Choosing N-representability conditions beyond P, Q and G: 9 electrons in 8 orbitals of CuClF with its Cu–F bond stretched to 3.55 Å

CuClF, linear at the metal, with its Cu–F bond stretched from 1.73 to 3.55 Å. It lies along z. We keep 9 electrons in 8 localized ROHF/def2-SVP orbitals of the doublet, and freeze the other 46. Filled in the mean field: 1 = s(F), 2 = px(F), 3 = py(F), 4 = pz(F). Half filled: 5 = dz²(Cu). Empty: 6 = outer σ(Cu–F), 7 = outer py(F), 8 = outer px(F). Outer orbitals lie beyond the valence shells.

H = Σ h_pq E_pq + ½ Σ (pq|rs)(E_pq E_rs − δ_qr E_ps), where E_pq = a_p†a_q + b_p†b_q, and a and b annihilate up and down electrons. Our bounds are for this finite model, defined by these rounded integrals, with h_pq = h_qp, (pq|rs) = (qp|rs) = (rs|pq) and all others zero. Repulsion integrals under 4 were replaced by their mean field. All energies are in millihartree.
h11 = −6655, h22 = −5832, h33 = −5832, h44 = −5290, h55 = −2233, h66 = −2119, h77 = −3742, h88 = −3742, h14 = 38, h16 = 32, h28 = 1418, h37 = 1418, h45 = −92, h46 = 856
(11|11) = 877, (11|22) = 844, (11|33) = 844, (11|44) = 749, (11|55) = 149, (11|66) = 305, (11|77) = 718, (11|88) = 718, (22|22) = 876, (22|33) = 790, (22|44) = 702, (22|55) = 148, (22|66) = 294, (22|77) = 684, (22|88) = 746, (33|33) = 876, (33|44) = 702, (33|55) = 148, (33|66) = 294, (33|77) = 746, (33|88) = 684, (44|44) = 695, (44|55) = 178, (44|66) = 304, (44|77) = 612, (44|88) = 612, (55|55) = 1047, (55|66) = 283, (55|77) = 147, (55|88) = 147, (66|66) = 247, (66|77) = 273, (66|88) = 273, (77|77) = 678, (77|88) = 617, (88|88) = 678
(12|12) = 171, (13|13) = 171, (14|14) = 146, (16|16) = 17, (17|17) = 48, (18|18) = 48, (23|23) = 43, (24|24) = 37, (26|26) = 6, (27|27) = 20, (28|28) = 184, (34|34) = 37, (36|36) = 6, (37|37) = 184, (38|38) = 20, (46|46) = 64, (47|47) = 17, (48|48) = 17, (56|56) = 7, (67|67) = 7, (68|68) = 7, (78|78) = 31
(11|14) = −7, (11|16) = −4, (11|28) = −232, (11|37) = −232, (11|45) = 16, (11|46) = −146, (22|14) = −9, (22|16) = −4, (22|28) = −240, (22|37) = −214, (22|45) = 15, (22|46) = −134, (33|14) = −9, (33|16) = −4, (33|28) = −214, (33|37) = −240, (33|45) = 15, (33|46) = −134, (44|14) = −8, (44|28) = −179, (44|37) = −179, (44|45) = 14, (44|46) = −122, (55|14) = 14, (55|45) = −10, (55|46) = 41, (55|56) = −37, (66|14) = 9, (66|28) = −54, (66|37) = −54, (66|45) = 4, (66|46) = −15, (77|14) = −8, (77|28) = −174, (77|37) = −188, (77|45) = 12, (77|46) = −108, (88|14) = −8, (88|28) = −188, (88|37) = −174, (88|45) = 12, (88|46) = −108
(12|18) = −50, (12|48) = 4, (13|17) = −50, (13|47) = 4, (14|15) = 4, (14|16) = −37, (14|28) = 6, (14|37) = 6, (14|46) = 12, (23|27) = −13, (23|38) = −13, (23|78) = 31, (24|26) = −9, (24|48) = −10, (24|68) = 14, (26|48) = 9, (26|68) = −4, (27|38) = 20, (27|78) = −7, (28|37) = 144, (28|45) = −4, (28|46) = 79, (34|36) = −9, (34|47) = −10, (34|67) = 14, (36|47) = 9, (36|67) = −4, (37|45) = −4, (37|46) = 79, (38|78) = −7, (47|67) = −4, (48|68) = −4

How cheaply can we bound the energy E of the lowest doublet to within 1.5? The variational 2-RDM (two-electron reduced density matrix) lower bound, or bootstrap, is a semidefinite program. Its unknowns are the one- and two-body moments (expectation values), and it minimizes ⟨H⟩ under conditions that the true state meets. The moments that it finds, the minimizer, need not be those of any state. They can be taken real, and averaged over spin rotations and the changes of orbitals' signs that leave H unchanged. For an open shell, averaging over rotations makes the program smaller but the bound weaker. We start with the sum rules ⟨N⟩ = 9, ⟨E_pq N⟩ = 9⟨E_pq⟩ and ⟨S²⟩ = ¾, and with ⟨O†O⟩ ≥ 0 for every O that removes two electrons (the P condition), adds two (Q) or moves one (G). At each step we try further conditions, going on to larger ones, up to a limit, if none gains much. We shortlist them by their results, and from that list keep the cheapest that meets the target, or else the cheapest that gains at least three quarters as much as the best.

For orbital 1, say, n1 = E11, m1 = 2 − n1, q1 = n1 − 1, S1 is its spin, and z1, s1 and d1 project on zero, single and double occupation. A configuration lists the number of electrons in each orbital. The upper bound comes from a truncated configuration-interaction (CI) trial state, here CI with a fixed number of electrons in each group of orbitals (2 in {1}, 2 in {2,8}, 2 in {3,7}, 2 in {4,6}, 1 in {5}), at −27623.14. Its main configurations, with their weights rounded down, are 22221000 98.1%, 21121011 0.46%, 22021020 0.27%, 20221002 0.27%, 22111110 0.26%, 21211101 0.26%. We build several such states with the help of full CI, which is affordable here, and pick one with a small error. Full CI also guides the search, by showing how much is left to gain. Numbers are computed in floating point unless they are called proved. Proved bounds are rounded outwards. Unproved energies and gains can be off by 1 in their last digit, as we round them so that they add up. Working uses the printed numbers, an expectation value given without working uses the unrounded moments, and a 0 may be a small number rounded.

Step 1. P, Q and G give −27629.22, which leaves a gap of 6.08. We show a few of the moments, rounded, in units of 10⁻⁴. We mostly pick ones that differ a lot from the trial state's, or that a test below depends on.
moment | meaning | trial state | minimizer
m4 | holes in pz(F) | 94 | 177
q5 | excess electrons in dz²(Cu) | 0 | 102
s5 | dz²(Cu) singly occupied | 10000 | 9898
m4q5 | holes in pz(F) times excess electrons in dz²(Cu) | 0 | −127
q5n6 | excess electrons in dz²(Cu) times electrons in outer σ(Cu–F) | 0 | −144
E64² | a pair from pz(F) to outer σ(Cu–F) | −791 | −1356
E82² | a pair from px(F) to outer px(F) | −1053 | −1133
Against the trial state, the minimizer changes the terms of H that move no electrons by +4.9. Among the others, it saves most on moving a pair from pz(F) to outer σ(Cu–F) (−3.6), then a pair from px(F) to outer px(F) (−1.5), then a pair from py(F) to outer py(F) (−1.5).

Erdahl's T2 condition is ⟨O†O + OO†⟩ ≥ 0 for any sum O of products of a creator followed by two annihilators. The three-body terms cancel. The negative eigenvalues of the whole T2 matrix, over spin orbitals, add up to −3283 in those units, with most weight on products of the orbitals 4†55 (4%), 6†28 (4%), 6†37 (4%) and 6†47 (3%).

To find the numbered tests, we scan thousands of simple inequalities at the minimizer, and pick a few that it breaks, favouring short ones with a large estimated gain.

(1) An odd number of electrons in outer σ(Cu–F) leaves a net spin. With Y = 2 q5 + n6 − 1 and T = 2 S1 − S6, Y + 2Tz is odd, so its square is at least 1, and averaging over rotations gives 3Y² + 4T² ≥ 3.
⟨Y²⟩ = ⟨5 − 4 q5 − n6 − 4 s5 + 2 d6 + 4 q5n6⟩ = 50000 − 4(102) − 158 − 4(9898) + 2(53) + 4(−144) = 9372
⟨T²⟩ = ⟨3 s1 + ¾ s6 − 4 S1·S6⟩ = 3(0) + ¾(51) − 4(−1) ≈ 42
⟨3Y² + 4T² − 3⟩ = 3(9372) + 4(42) − 30000 = −1716, which is impossible. The trial state gives 0.

(2) X = q5 + n6, the electrons in dz²(Cu) and outer σ(Cu–F) less 1, takes integer values, so X² ≥ X.
⟨X⟩ = ⟨q5 + n6⟩ = 102 + 158 = 260
⟨X²⟩ = ⟨1 + n6 − s5 + 2 d6 + 2 q5n6⟩ = 10000 + 158 − 9898 + 2(53) + 2(−144) = 78
⟨½X(X − 1)⟩ = ½(78) − ½(260) = −91, which is impossible. The trial state gives 16.3.

T2′ extends T2 by letting each of its two squares add its own single annihilators, on any of the same orbitals, to O. Braces limit O to some orbitals. Three sets in braces give the orbitals for each of O's three factors. Doublet or quartet limits O to that spin. We can ask that a few orbitals have a positive reduced density matrix, with only the electron numbers and spins that the other orbitals can complete. Its higher moments are new unknowns, shared with any other condition on those orbitals.
A condition's cost is its number of Lagrange multipliers: one for an equation or inequality, and r(r + 1)/2 for each spin block with r rows, which makes 6304 for P, Q and G. Its least eigenvalue is that of its matrix at the current minimizer, in the moments' units, with a row for each distinct product of operators. Its gain is the rise in the bound when we add it and solve again. A density matrix has a row for each allowed state. Higher moments are chosen to make the least eigenvalue as large as possible, even where kept conditions share them.
To search for good orbitals for a type of condition, we estimate the gains of many choices, solve with up to three of the most promising, and list the best. Other candidates may just take the orbitals of a numbered test. In all we solve with 13 conditions, and list 9.
condition | cost | least eigenvalue | gain
(1) alone | 1 | – | 2.71
density matrix of {5,6} | 15 | −18 | 2.92
(2) for every choice of orbitals | 28 | – | 1.87
density matrix of {1,5,6} | 105 | −4.5 | 2.94
density matrix of {4,5,6} | 105 | −4.5 | 3.32
doublet T2 on {4,6}†{5,7}{3,5,7} | 136 | −64 | 0.85
quartet T2 on {2,3,7,8} | 300 | −13 | 1.56
T2 on {4,5,6} | 423 | −64 | 1.05
T2′ on {6,7,8}†{2,3}{7,8} | 673 | −19 | 2.74
We keep (1) alone, and the gap falls to 3.37.

Step 2. The unit is now 10⁻⁵.
moment | meaning | trial state | minimizer
s5 | dz²(Cu) singly occupied | 100000 | 99323
z1 | s(F) empty | 0 | 51
S4·S5 | spin correlation of pz(F) and dz²(Cu) | −2 | 234
S5·S6 | spin correlation of dz²(Cu) and outer σ(Cu–F) | 2 | −509
E71² | a pair from s(F) to outer py(F) | 0 | −3078

T1 is like T2, but for products of three annihilators. The negative eigenvalues of T1 add up to −7044, led by 456 (12%), 457 (5%), 458 (5%) and 258 (5%). Those of T2 add up to −18250, led by 6†56 (4%), 5†46 (3%), 7†37 (2%) and 8†28 (2%).

(3) While dz²(Cu) holds one electron, the other orbitals have spin 0 or 1, to make ½ in all. Then S5·S = ½(S² + S5² − (S − S5)²) is ¾ or −¼. So S5·S ≤ ¾ s5.
⟨S5·S⟩ = ⟨¾ s5 + S1·S5 + S2·S5 + S3·S5 + S4·S5 + S5·S6 + S5·S7 + S5·S8⟩ = ¾(99323) + 13 + 135 + 135 + 234 + (−509) + 95 + 95 ≈ 74690
⟨¾ s5 − S5·S⟩ = ¾(99323) − 74690 ≈ −198, which is impossible. The trial state gives 0.

(4) The spin of s(F) can't pair fully with outer σ(Cu–F) and outer px(F) at once. They have spin j ≤ 1, and its product with a spin ½ is at least −(j + 1)/2. So S1·(S6 + S8) ≥ −s1.
⟨s1 + S1·S6 + S1·S8⟩ = 24 + (−67) + (−8) = −51, which is impossible. The trial state gives 0.

(5) W = S1·S6 − 2 S1·S4 vanishes unless s(F) has an unpaired electron. If only orbital 6 has one too, W ≥ −¾, and if only 4 has, W ≥ −½. If both have, W is −¼ in the quartet and ¼ ± ½√7 in the doublets. So, rounding down, W ≥ −(9/8) s1.
⟨(9/8) s1 + S1·S6 − 2 S1·S4⟩ = (9/8)(24) + (−67) − 2(27) = −94, which is impossible. The trial state gives 0.

We solve with 17 conditions, and list 12.
condition | cost | least eigenvalue | gain
(4) alone | 1 | – | 0.09
(5) alone | 1 | – | 0.18
(3) alone | 1 | – | 0.23
(3) for every choice of orbitals | 8 | – | 0.23
density matrix of {1,6,8} | 105 | −2.1 | 0.18
density matrix of {4,5,6} | 105 | −19 | 0.61
(5) for every choice of orbitals | 336 | – | 0.26
T2 on {1,4,6} | 423 | −36 | 0.23
doublet T2 on {5,6,7,8}†{2,3}{7,8} | 528 | −158 | 0.21
T2 on {6,7,8}†{7,8}{2,3,4} | 837 | −71 | 1.02
T1 on {1,2,3,7,8} | 875 | −36 | 0.50
density matrix of {2,3,7,8} | 944 | −1.2 | 0.84
We keep T2 on {6,7,8}†{7,8}{2,3,4}, and the gap falls to 2.35.

Step 3.
moment | meaning | trial state | minimizer
z1 | s(F) empty | 0 | 29
S1·S6 | spin correlation of s(F) and outer σ(Cu–F) | 0 | −14
S4·S5 | spin correlation of pz(F) and dz²(Cu) | −2 | −157
S5·S6 | spin correlation of dz²(Cu) and outer σ(Cu–F) | 2 | −272
E71² | a pair from s(F) to outer py(F) | 0 | −2296

The negative eigenvalues of T1 add up to −2732, led by 456 (22%), 258 (10%), 357 (10%) and 257 (5%). Those of T2 add up to −8818, led by 5†46 (5%), 6†56 (4%), 5†28 (3%) and 5†37 (3%).

(6) W = S1·S6 − S1·S3 vanishes unless s(F) has an unpaired electron. If only orbital 6 has one too, W ≥ −¾, and if only 3 has, W ≥ −¼. If both have, W is 0 in the quartet and ±½√3 in the doublets. So, rounding down, W ≥ −⅞ s1.
⟨⅞ s1 + S1·S6 − S1·S3⟩ = ⅞(2) + (−14) − 10 = −22.25, which is impossible. The trial state gives 0.

We solve with 30 conditions, and list 12. From a long list like this one we also drop some at random, but never the best of all.
condition | cost | least eigenvalue | gain
T2 on {1,4} | 39 | −15 | 0.02
density matrix of {1,3,6} | 105 | −1.3 | 0.03
quartet T2 on {1,6,7,8} | 300 | −8.6 | 0.03
(6) for every choice of orbitals | 336 | – | 0.05
density matrix of {1,4,5,6} | 944 | −2.3 | 0.17
density matrix of {2,3,7,8} | 944 | −0.67 | 0.12
T2′ on {1,5,6}†{3,4}{1,5,6} | 1252 | −137 | 0.10
density matrices of {1,4,5,6} and {3,4,5,6} | 1888 | −2.3 | 0.17
quartet T2 on {1,4,5,6,7,8} | 4095 | −140 | 0.08
T1 on {1,2,3,4,6,7,8} | 6958 | −28 | 0.18
quartet T2 on {1,2,4,5,6,7,8}†{1,4,5,6,7,8}{3,4,5,6,7,8} | 10878 | −146 | 0.12
all of T1 | 15792 | −154 | 0.39
The last addition has cut the gain of the density matrix of {2,3,7,8} from 0.84 to 0.12. We keep all of T1, and the gap falls to 1.96.

Step 4.
moment | meaning | trial state | minimizer
q5 | excess electrons in dz²(Cu) | 0 | 78
s5 | dz²(Cu) singly occupied | 100000 | 99922
z1 | s(F) empty | 0 | 21
S1·S3 | spin correlation of s(F) and py(F) | 0 | 5
E71² | a pair from s(F) to outer py(F) | 0 | −1855
Against the trial state, the minimizer changes the terms of H that move no electrons by +2.46. Among the others, it saves most on moving a pair from s(F) to outer py(F) (−0.89), then a pair from s(F) to outer px(F) (−0.89), then two electrons from px(F) and py(F) to outer py(F) and outer px(F) (−0.86).

The whole T1 matrix has hardly any negative part. The negative eigenvalues of T2 add up to −955, led by 7†37 (4%), 8†28 (4%), 6†46 (2%) and 4†46 (2%).

(7) The spin of py(F) can couple to s(F) only while that holds one electron, and S1·S3 is −¾ in a singlet and ¼ in a triplet. So S1·S3 ≤ ¼ s1.
⟨¼ s1 − S1·S3⟩ = ¼(1) − 5 = −4.75, which is impossible. The trial state gives 0.

We solve with 9 conditions, and list 8.
condition | cost | least eigenvalue | gain
(7) alone | 1 | – | 0.01
(7) for every choice of orbitals | 56 | – | 0.02
density matrix of {3,4,6,7} | 944 | −0.22 | 0.03
T1 on {1,2,3,4,6,7,8} | 6958 | 0 | 0.00
T2 on {1,2,3,7,8} | 9150 | −8.6 | 0.04
quartet T2 on {1,2,3,4,6,7,8} | 10878 | −7.0 | 0.08
quartet T2 | 25200 | −7.2 | 0.08
T2′ on {1,2,3,6,7,8}†{1,2,3,4,7,8}{1,2,3,4,7,8} | 30660 | −40 | 0.42
We keep T2′ on {1,2,3,6,7,8}†{1,2,3,4,7,8}{1,2,3,4,7,8}, and the gap falls to 1.54.

Step 5.
moment | meaning | trial state | minimizer
z1 | s(F) empty | 0 | 15
S1·S5 | spin correlation of s(F) and dz²(Cu) | 0 | 6
S4·S5 | spin correlation of pz(F) and dz²(Cu) | −2 | −54
S5·S6 | spin correlation of dz²(Cu) and outer σ(Cu–F) | 2 | 41
E71² | a pair from s(F) to outer py(F) | 0 | −1620

The negative eigenvalues of T2 add up to −472, led by 6†46 (10%), 4†46 (4%), 7†37 (4%) and 8†28 (4%).

(8) An odd number of electrons in dz²(Cu) leaves a net spin. With Y = q5 and T = 2 S1 − S5, Y + 2Tz is odd, so 3Y² + 4T² ≥ 3.
⟨Y²⟩ = ⟨1 − s5⟩ = 100000 − 99981 = 19
⟨T²⟩ = ⟨3 s1 + ¾ s5 − 4 S1·S5⟩ = 3(0) + ¾(99981) − 4(6) ≈ 74962
⟨3Y² + 4T² − 3⟩ = 3(19) + 4(74962) − 300000 = −95, which is impossible. The trial state gives 0.

condition | cost | least eigenvalue | gain
(8) for every choice of orbitals | 56 | – | 0.00
doublet T2 on {2,3,4,6,7,8}†{2,3,4,6}{4,6,7,8} | 14196 | −25 | 0.07
quartet T2 | 25200 | −3.1 | 0.01
T2 on {2,3,4,6,7,8} | 27531 | −27 | 0.10
We keep doublet T2 on {2,3,4,6,7,8}†{2,3,4,6}{4,6,7,8}, and the gap falls to 1.47.

These five additions cost 61486, and meet the target. Leaving out each addition in turn would lose 0.00, 0.00, 0.17, 0.44 and 0.07. So T2 on {6,7,8}†{7,8}{2,3,4}, the costliest that the target can spare, could now be dropped, which would save 837 and leave a gap of 1.47. For comparison, P, Q and G would leave 2.07 with all of T1 at a cost of 15792, or 1.22 with all of T2′ at a cost of 164856.

For the member of the multiplet with Sz = S, which S₊ annihilates, instead of the average over rotations, P, Q and G alone would cost 18200 and leave an energy gap of 2.57.

For the conditions that we kept, the Lagrange multipliers write H as a constant plus terms with nonnegative expectation values (a sum-of-squares certificate, too long to print). Rounding them and the trial state, checking in exact arithmetic and rounding the result outwards proves −27624.62 ≤ E ≤ −27623.14.
Evaluating the certificate in the trial state shows where the remaining gap is, rounded so as to add up: 0.03 in P, 0.43 in Q, 0.22 in G, 0.06 in all of T1, 0.70 in T2′ on {1,2,3,6,7,8}†{1,2,3,4,7,8}{1,2,3,4,7,8} and 0.03 in doublet T2 on {2,3,4,6,7,8}†{2,3,4,6}{4,6,7,8}. The other conditions have under 0.01 each. Full CI gives −27624.26, so 1.12 of the gap is the trial state's own error.